A characteristic polynomial for the Bose–Hubbard model on an open chain of three sites

The bonds ⟨ij⟩ are 1–2, 2–3. N bosons have H = −Σ t(bᵢ†bⱼ + bⱼ†bᵢ) + Σ U nᵢ(nᵢ − 1)/2. Enclose the lowest eigenvalue E₀ for
  (a) N = 2; t = 1; U = 6
  (b) N = 2; t = 1; U = −1 on site 2 and 2 elsewhere
  (c) N = 2; t = 1; U = 1 on site 2 and 6 elsewhere
  (d) N = 2; t = 1; U = 4 on site 2 and 8 elsewhere

Bounds are rounded outwards (lower ones down, upper ones up). Percentages come from the rounded numbers as printed.

(a) Use the symmetric wavefunction ψ of the N positions, labelled by the sites' occupations. A hop from a site with n bosons then carries a factor n. No off-diagonal element is positive, so by Perron–Frobenius some ground state is nonnegative and has every symmetry. Up to the site permutation (1 3), the amplitudes (with their weights) are ψ₁ on 200 (2), ψ₂ on 110 (4), ψ₃ on 101 (2), ψ₄ on 020 (1). The weight w counts the configurations that share an amplitude, times N!/Π nᵢ!. H is symmetric for the squared norm Σ wψ², and ⟨H⟩ = Σ wψ(Hψ)/Σ wψ². On the amplitudes, H acts as
  (Hψ)₁ = 6ψ₁ − 2ψ₂
  (Hψ)₂ = −ψ₁ − ψ₃ − ψ₄
  (Hψ)₃ = −2ψ₂
  (Hψ)₄ = −4ψ₂ + 6ψ₄
The sums of the principal minors, size by size, are 6 + 6 = 12; −2 + 36 − 2 − 4 = 28; −12 − 36 − 12 = −60; −72. So q(x) = det(x − H) = x⁴ − 12x³ + 28x² + 60x − 72 = (x − 6)(x³ − 6x² − 8x + 12).

Expand about a whole number just below the spectrum: q(−2 + u) = u⁴ − 20u³ + 124u² − 228u + 32. The roots u are real because H is Hermitian, and positive because the signs alternate. With cₖ the coefficient of uᵏ, Σ 1/u = −c₁/c₀ and Σ 1/u² = (c₁² − 2c₀c₂)/c₀², and each sum exceeds the term of the lowest root. Σ 1/u = 57/8 gives E₀ ≥ −1.8597 (Newton's step), and Σ 1/u² = (228² − 2·32·124)/32² gives E₀ ≥ −2 + 32/√44048 ≥ −1.8476. The quotient of the sums is a weighted mean of the roots, so E₀ ≤ −2 + 228·32/44048 ≤ −1.8343. The trial state ψ = (2, 8, 9, 4) has Hψ = (−4, −15, −16, −8) and ⟨H⟩ = (−16 − 480 − 288 − 32)/(8 + 256 + 162 + 16) = −24/13 ≤ −1.8461.

Hence −1.8476 ≤ E₀ ≤ −1.8461, a gap of 0.081% of the trial energy's depth below the best unsymmetrized configuration (at 0). Numerically (uncertified) E₀ ≈ −1.84727, so the upper bound has 78% of the slack.

(b) Now
  (Hψ)₁ = 2ψ₁ − 2ψ₂
  (Hψ)₂ = −ψ₁ − ψ₃ − ψ₄
  (Hψ)₃ = −2ψ₂
  (Hψ)₄ = −4ψ₂ − ψ₄
The minors add to 2 − 1 = 1; −2 − 2 − 2 − 4 = −10; −4 − 6 + 2 = −8; 4. So q(x) = x⁴ − x³ − 10x² + 8x + 4.

Now q(−4 + u) = u⁴ − 17u³ + 98u² − 216u + 132. Σ 1/u = 18/11 gives E₀ ≥ −3.3889, and Σ 1/u² = (216² − 2·132·98)/132² gives E₀ ≥ −4 + 132/√20784 ≥ −3.0844. Their quotient gives E₀ ≤ −4 + 216·132/20784 ≤ −2.6281. The trial state ψ = (2, 5, 3, 10) has Hψ = (−6, −15, −10, −30) and ⟨H⟩ = (−24 − 300 − 60 − 300)/(8 + 100 + 18 + 100) = −342/113 ≤ −3.0265.

Hence −3.0844 ≤ E₀ ≤ −3.0265, a gap of 2.9% of the trial energy's depth below the best unsymmetrized configuration (at −1). Numerically E₀ ≈ −3.0292, so the lower bound has 95% of the slack.

(c) Now
  (Hψ)₁ = 6ψ₁ − 2ψ₂
  (Hψ)₂ = −ψ₁ − ψ₃ − ψ₄
  (Hψ)₃ = −2ψ₂
  (Hψ)₄ = −4ψ₂ + ψ₄
The minors add to 6 + 1 = 7; −2 + 6 − 2 − 4 = −2; −12 − 26 − 2 = −40; −12. So q(x) = x⁴ − 7x³ − 2x² + 40x − 12.

Now q(−3 + u) = u⁴ − 19u³ + 115u² − 245u + 120. Σ 1/u = 49/24 gives E₀ ≥ −2.5103, and Σ 1/u² = (245² − 2·120·115)/120² gives E₀ ≥ −3 + 120/√32425 ≥ −2.3336. Their quotient gives E₀ ≤ −3 + 245·120/32425 ≤ −2.0932. The trial state ψ = (2, 8, 7, 10) has Hψ = (−4, −19, −16, −22) and ⟨H⟩ = (−16 − 608 − 224 − 220)/(8 + 256 + 98 + 100) = −178/77 ≤ −2.3116.

Hence −2.3336 ≤ E₀ ≤ −2.3116, a gap of 0.95% of the trial energy's depth below the best unsymmetrized configuration (at 0). Numerically E₀ ≈ −2.3128, so the lower bound has 95% of the slack.

(d) Now
  (Hψ)₁ = 8ψ₁ − 2ψ₂
  (Hψ)₂ = −ψ₁ − ψ₃ − ψ₄
  (Hψ)₃ = −2ψ₂
  (Hψ)₄ = −4ψ₂ + 4ψ₄
The minors add to 8 + 4 = 12; −2 + 32 − 2 − 4 = 24; −16 − 40 − 8 = −64; −64. So q(x) = x⁴ − 12x³ + 24x² + 64x − 64.

Now q(−2 + u) = u⁴ − 20u³ + 120u² − 208u + 16. Σ 1/u = 13 gives E₀ ≥ −1.9231, and Σ 1/u² = (208² − 2·16·120)/16² gives E₀ ≥ −2 + 16/√39424 ≥ −1.9195. Their quotient gives E₀ ≤ −2 + 208·16/39424 ≤ −1.9155. The trial state ψ = (2, 9, 9, 6) has Hψ = (−2, −17, −18, −12) and ⟨H⟩ = (−8 − 612 − 324 − 72)/(8 + 324 + 162 + 36) = −508/265 ≤ −1.9169.

Hence −1.9195 ≤ E₀ ≤ −1.9169, a gap of 0.14% of the trial energy's depth below the best unsymmetrized configuration (at 0). Numerically E₀ ≈ −1.91938, so the upper bound has 95% of the slack.